The Hartree–Fock weight in cis-HNPH, from energy moments

HNPH is a chain H–N–P–H′ with dihedral angle τ (0° is cis), with z pointing from N to P and H in the yz plane on the +y side. It has N–H = 1.03 Å, N–P = 1.58 Å, P–H′ = 1.47 Å, ∠HNP = 117°, ∠H′PN = 106° and τ = 0°. Ĥ is the Coulomb Hamiltonian of 8 electrons (16 more are frozen) in 8 orbitals: 8a′² 9a′² 2a″² 10a′² of Hartree–Fock (RHF) in cc-pVDZ, and the 4 virtual combinations closest to the STO-3G space. Its rounded integrals define a finite-basis problem, not the continuum one. Energies are in mEh, with totals counted from E(RHF) = −396.301 Eh. The Fock levels are 8a′ −628 (38% on N), 9a′ −467 (68% on N), 2a″ −419 (60% on N), 10a′ −391 (51% on P), 3a″ 152 (60% on P), 11a′ 386 (53% on P), 12a′ 519 (52% on P) and 13a′ 630. Percentages are uncertified weights of orbitals on atoms and, below, of vectors in excitations i → a of the RHF determinant (only the largest are listed).

ψ is the lowest of 924 ¹A′ states (in Cs), with energy E₀. Bound w = |⟨Φ|ψ⟩|², for the RHF determinant Φ, from its Lanczos coefficients a_k (diagonal) and b_k, which encode its energy moments, and a sharp floor under the second level. Bounds are rounded outwards. Widths are taken from the printed bounds; other table entries, intermediate steps and diagnostics use unrounded values.

As exceptions, (V/D)², the share of the variance and the share of the slack come from the printed numbers.

The second ¹A′ level (81% 2a″ → 3a″), rounded down, is β = 288. A verified Cholesky factorization of Ĥ − β plus a rank-one term proves that only ψ lies below it (this step needs the whole matrix, and is not timed below). So w is Φ's whole weight below 288. These are the heaviest excitations in ψ, each with the norm V and mean energy D of its part of ĤΦ, and the first-order weight (V/D)² (all uncertified):
excitation | coupling V | energy D | (V/D)² | weight in ψ
2a″² → 3a″² | 133 | 587 | 0.051 | 0.031
9a′ 2a″ → 3a″ 12a′ | 128 | 1079 | 0.014 | 0.0073
10a′² → 11a′² | 64 | 1021 | 0.0039 | 0.0042
8a′ 2a″ → 3a″ 13a′ | 100 | 1373 | 0.0053 | 0.0025
8a′ 10a′ → 11a′² | 52 | 1290 | 0.0016 | 0.0022

Their V² make up 56% of the variance, b₁² = 300.13². With a₁ = 0, Cantelli's inequality gives w ≥ 288²/(288² + 300.13²) ≈ 0.479. Next, a₂ = 1426.79, so the Ritz values are 713.395 ∓ √(713.395² + 300.13²) = −60.56 and 1487.35. As E₀ is below the first, averaging (Ĥ − 1487.35)² in Φ gives w ≤ (300.13² + 1487.35²)/1547.91² ≈ 0.961 (Gauss). For the other side, the pivots of the Lanczos matrix minus β start from d₁ = −288, with d₂ = 1426.79 − 288 + 300.13²/288 = 1451.6. Closing the chain with a* = β + b₂²/d₂ = 288 + 620.92²/1451.6 = 553.6 makes β an eigenvalue, with the levels −96.8, 288 and 1789.2 (Gauss–Radau) and the lowest eigenvector (1, −0.3224, 0.3078). No spectrum with these moments has less weight below β (Chebyshev–Markov–Stieltjes), so w ≥ 1/(1 + 0.3224² + 0.3078²) ≈ 0.834.

Repeating this for 9 steps (7 ms to find a_k and b_k), the lowest levels also enclose E₀ (Lehmann, Ritz). The last column uses the uncertified w = 0.93368:
k | a_k | b_k | d_k | a* | E₀ ≥ | E₀ ≤ | w ≥ | w ≤ | width/(1 − w)
1 | 0 | 300 | −288 | −25 | −312.8 | 0 | 0.479 | 1 | 7.9
2 | 1427 | 621 | 1452 | 554 | −96.8 | −60.5 | 0.834 | 0.961 | 1.9
3 | 2065 | 1061 | 1511 | 1033 | −77.5 | −68.5 | 0.904 | 0.947 | 0.65
4 | 2548 | 1347 | 1515 | 1486 | −74.0 | −70.8 | 0.921 | 0.940 | 0.29
5 | 3369 | 1439 | 1883 | 1388 | −72.7 | −71.6 | 0.9292 | 0.9363 | 0.11
6 | 2958 | 1168 | 1569 | 1157 | −72.25 | −71.94 | 0.9321 | 0.9347 | 0.039
7 | 2684 | 1077 | 1526 | 1048 | −72.110 | −72.029 | 0.93329 | 0.93405 | 0.011
8 | 2436 | 1186 | 1387 | 1301 | −72.079 | −72.052 | 0.93358 | 0.93387 | 0.0044
9 | 2319 | 1212 | 1018 | 1731 | −72.0724 | −72.0628 | 0.93365 | 0.93377 | 0.0018

At k = 3, 69% of the slack is in the lower bound, whose spectrum puts 0.058 at 288. The true second level has 0.0023, and the heaviest excited levels have 0.0078 at 505 (30% 2a″² → 3a″²), 0.0048 at 525 (35% 9a′ 10a′ → 3a″²) and 0.0047 at 574 (38% 9a′ → 13a′), uncertified. Lowering β to 108 or 0 would leave w ≥ 0.818 or 0.485. Knowing E₀ = −72.07 would give Eckart's w ≥ 288/360.07 ≈ 0.799, and Gordon's w ≤ 1/(1 + (72.07/300.13)²) ≈ 0.946, and then [0.916, 0.938] at k = 2, [0.9291, 0.9348] at k = 3 and [0.9321, 0.9341] at k = 4.

Varying N–P, with new orbitals each time:
N–P | b₁ | a₂ | b₂ | β | w ≥ (Cantelli) | w at k = 2 | w later | heaviest excitation
1.40 Å | 277 | 1516 | 629 | 368 | 0.639 | [0.892, 0.970] | [0.9500, 0.9530] at k = 5 | 1.9% 2a″² → 3a″²
1.58 Å | 300 | 1427 | 621 | 288 | 0.479 | [0.834, 0.961] | [0.9321, 0.9347] at k = 6 | 3.1% 2a″² → 3a″²
1.80 Å | 328 | 1301 | 610 | 195 | 0.261 | [0.717, 0.947] | [0.9011, 0.9038] at k = 7 | 5.1% 2a″² → 3a″²
2.10 Å | 351 | 1153 | 618 | 89 | 0.060 | [0.477, 0.928] | [0.8230, 0.8265] at k = 9 | 8.1% 2a″² → 3a″²
2.50 Å | 210 | 1158 | 595 | −20 | none | [0.014, 0.970] | [0.2196, 0.2240] at k = 13 | 31% 9a′ 2a″ → 3a″ 11a′

So w falls at each step from 1.40 Å to 2.50 Å.